Stark shift of difluoroamine at 30 kV/cm

Treat difluoroamine (SMILES FNF) as a rigid rotor with principal axes a, b and c, ignoring nuclear spin and any torsion or inversion (whose tunnelling can average away a component of a real dipole). Its calculated dipole (B3LYP/def2-TZVPPD) is 1.26 D along the b axis and 1.46 D along the c axis. With no angular momentum about the field, a state is a function of the field's direction n = (x, y, z) in the frame (a, b, c). In GHz, with its rounded rotational constants, a coupling of 0.5034 per D·kV/cm and L = −i n×∇ on the unit sphere,

H = 53.4 L_x² + 10.8 L_y² + 9.25 L_z² − 19y − 22z.

Bound its lowest eigenvalue E, and how well 30 kV/cm orients the dipole. All claims are about this model, not about experiment.

Bounds, including derived ones and any figure marked "at least", are rounded outwards (lower ones down, upper ones up), and the field term's minimum is rounded down. Gaps and percentages come from the printed bounds.

The field term alone gives E ≥ −29.0689. To use the kinetic energy, take Barta's bound E ≥ min Hψ/ψ with ψ = exp(k·n). The linear part of this local energy is (62.65k_y − 19)y + (64.2k_z − 22)z, when k_x = 0, and the rest is −53.4(n×k)_x² − 10.8(n×k)_y² − 9.25(n×k)_z². Cancelling the linear part, with k ≈ (0, 0.303, 0.343), proves E ≥ −11.19. The better choice k = (0, 0.236, 0.268) has

Hψ/ψ ≈ −4.215y − 4.794z − 1.291x² − 3.835y² + 6.755yz − 2.974z².

Add 6.82(x² + y² + z² − 1), which is zero, and complete the squares:

5.529x² + 2.985(y + 1.132z − 0.7061)² + 0.02384(z − 0.5256)² − 8.314.

Done in exact fractions, this gives E ≥ −8.32.

From above, k = (0, 0.29, 0.33) has |⟨n⟩| = coth 2|k| − 1/(2|k|) = 0.278834, with |k| = 0.439318, and energy (0.278834/0.439318)(31.325·0.29² + 32.1·0.33² − 19·0.29 − 22·0.33). Hence E ≤ −4.214.

For a convergent ladder, keep the spherical harmonics up to J, and within the rest replace the field term by its minimum, about −29.0689. That lowers H and leaves only shell J + 1 coupled; higher shells lie above 9.25(J + 2)(J + 3) − 29.0689. At J = 0 the coupled levels solve E = −19²/[3(33.58 − E)] − 22²/[3(35.13 − E)], the rest of shell 1 lies at −9.02, and the bound is the least of all these.

J | lower | Ritz (upper) | gap/|E| | time
0 | −9.1 | 0 | 214% | 4 ms
1 | −4.31 | −4.16 | 3.5% | 4 ms
2 | −4.2558 | −4.2546 | 0.028% | 4 ms
3 | −4.2555908 | −4.2555865 | 0.00010% | 5 ms
4 | −4.2555903 | −4.2555902 | 2.3×10⁻⁶% | 10 ms

So the exponentials miss E by 96% from below and 0.98% from above, and the ladder passes them at J = 1 and J = 2. Second-order perturbation theory, −(19²/62.65 + 22²/64.2)/3 = −4.434, is too low by at least 0.17. Harmonic libration about the field, with quanta 24.28 and 55.72, gives half their sum less 29.0689, or 10.931, too high by at least 15. Taken alone, the dipole along b gives [−1.8855, −1.8854] and the dipole along c gives [−2.4540, −2.4539]; their sum is too low by at least 0.083.

E is concave in the field, and its slope against the relative field is −√(19² + 22²)⟨cos⟩, for the angle between dipole and field. At 29.7 and 30.3 kV/cm it is at least −4.17411 and −4.33778, against at most −4.25559 midway. So (−4.17411 + 4.25559)/0.01 ≤ √(19² + 22²)⟨cos⟩ ≤ (−4.25559 + 4.33778)/0.01, and for difluoroamine ⟨cos⟩ lies in [0.2802, 0.2828]. The last Ritz state has ⟨n⟩ = (0, 0.187, 0.211), uncertified, for a dipole along (0, 0.654, 0.757). The next eigenvalue of this H, 20.05 above E without a field, lies in [18.05236, 18.05237] by the last row's matrices, which is 22.3079 to 22.3080 above it.

Gaps and ratios use the printed bounds unless stated. Intermediate decimals and uncertified values are each rounded from full precision, but the libration estimate uses the printed ones. The comparisons with E use the table's best bounds, which are tighter than the worked exponentials'.